The one-dimensional exponential model of [Li–H–H]⁺

Four electrons on a continuous line repel by w(r) = exp(−r/2), in atomic units. Fixed nuclei of charges 3, 1 and 1 at x = −4, 0 and 4 attract each with v(x) = −3 exp(−|x + 4|/2) − exp(−|x|/2) − exp(−|x − 4|/2). E is the lowest singlet, and E′ the second singlet. Nuclear repulsion is not included.

Bounds, including those on v, orbital energies and Onsager's cost, are rounded outwards (lower ones down, upper ones up). Gaps and the percentage recovered come from the printed numbers.

Cutting the line at ±17 with Neumann conditions can only lower E, and v ≥ −0.005 outside. With one, two, three or four electrons out there, their repulsion dropped and the rest bounded as below, the energy is at least −4.674 − 0.005 = −4.679, −3.798 − 2 × 0.005 = −3.808, −2.239 − 3 × 0.005 = −2.254 or −4 × 0.005 = −0.020. So a lower bound for |x| < 17 holds on the whole line, up to −4.679.

At the nuclei, v(−4) = −3 − exp(−2) − exp(−4) = −3.154, v(0) = −3 exp(−2) − 1 − exp(−2) = −1.541 and v(4) = −3 exp(−4) − exp(−2) − 1 = −1.190. Inside the cuts, orbitals 1 to 5 have energies of at least −2.239, −1.361, −1.089, −0.837, −0.690. Dropping w gives E ≥ −2 × 2.239 − 2 × 1.361 = −7.200.

Onsager: w is positive definite, so the four electrons with countercharges 1.7, 0.8 and 0.4 at −4, 0 and 4 have energy ≥ 0, self-terms included. In place of their repulsion, v becomes −1.3 exp(−|x + 4|/2) − 0.2 exp(−|x|/2) − 0.6 exp(−|x − 4|/2), at a cost of ½(4 + 1.7² + 0.8² + 0.4²)w(0) + 1.68w(4) + 0.68w(8) ≤ 4.085. The new levels inside the cuts give E ≥ −2 × 0.836 − 2 × 0.410 − 4.085 = −6.577, recovering 32% of w's effect (about 1.95).

A preliminary trial state gives E ≤ −5.24. Bazley's inequality w ≥ P[P(w + c)⁻¹P]⁻¹P − c holds for any projection P and shift c > 0. If P keeps the orbital products with energy under the cutoff −5.24 + 6c, all others stay at or above −5.24, and a finite matrix gives the bound. Projected singly, the pairs in the orbitals (1,1,2,2), even or odd under exchange, would trade means for harmonic means:
pair | number | ⟨w⟩ | 1/⟨1/(w + 0.02)⟩ − 0.02
(1,1) even | 1 | 0.701 | 0.637
(1,2) odd | 3 | 0.427 − 0.064 ≈ 0.363 | 0.274
(1,2) even | 1 | 0.427 + 0.064 ≈ 0.491 | 0.331
(2,2) even | 1 | 0.460 | 0.275
First order is about −7.200 + 0.701 + 3 × 0.363 + 0.491 + 0.460 ≈ −4.459. The cutoff −5.12 keeps 62 singlets and gives −5.298. The best trial state's main configurations in the first eight orbitals have these uncertified weights.
orbitals | energy | in that matrix's lowest state | in the best trial state
(1,1,2,4) | −2 × 2.239 − 1.361 − 0.837 = −6.676 | 0.4188 | 0.4137
(1,1,3,4) | −2 × 2.239 − 1.089 − 0.837 = −6.404 | 0.2146 | 0.2186
(1,1,2,3) | −2 × 2.239 − 1.361 − 1.089 = −6.928 | 0.0901 | 0.0923
(1,1,2,5) | −2 × 2.239 − 1.361 − 0.690 = −6.529 | 0.0927 | 0.0875
(1,1,3,5) | −2 × 2.239 − 1.089 − 0.690 = −6.257 | 0.0498 | 0.0483
(1,1,3,3) | −2 × 2.239 − 2 × 1.089 = −6.656 | 0.0421 | 0.0430
(1,1,2,2) | −2 × 2.239 − 2 × 1.361 = −7.200 | 0.0178 | 0.0188
all others | – | 0.0741 | 0.0778

Rayleigh–Ritz with walls at ±17 gives upper bounds, and gaps are relative to w's effect, 1.95.
c | cutoff | Neumann states | lower | upper | gap | time
0.02 | −5.12 | 62 | −5.298 | −5.240 | 3.0% | 0.17 s
0.15 | −4.34 | 191 | −5.268 | −5.247 | 1.1% | 0.26 s
0.3 | −3.44 | 579 | −5.2583 | −5.2491 | 0.47% | 0.78 s
So −5.2583 ≤ E ≤ −5.2491. The trial state has ⟨Σw⟩ ≈ 1.30 and largest natural occupations 1.993, 1.469, 0.523, 0.010, with 2.077, 0.988 and 0.935 electrons nearest to x = −4, 0 and 4.

The same method encloses the other state.
state | bound without w (inside the cuts) | main orbitals and weight | lower | upper | minus E
second singlet | −6.928 | (1,1,2,3), 27% | −5.0041 | −4.9948 | [0.2450, 0.2635]

Moving the three nuclei gives:
spacings | nuclear repulsion | that plus E | E′ − E
3, 3 | 4w(3) + 3w(6) = 1.0419 | [−4.6840, −4.6753] | [0.2776, 0.2955]
3.5, 3.5 | 4w(3.5) + 3w(7) = 0.7857 | [−4.6736, −4.6648] | [0.2475, 0.2713]
4, 4 | 4w(4) + 3w(8) = 0.59629 | [−4.6621, −4.6528] | [0.2450, 0.2635]
4.5, 4.5 | 4w(4.5) + 3w(9) = 0.4549 | [−4.6516, −4.6420] | [0.2440, 0.2705]
5.5, 5.5 | 4w(5.5) + 3w(11) = 0.2680 | [−4.643, −4.625] | [0.262, 0.297]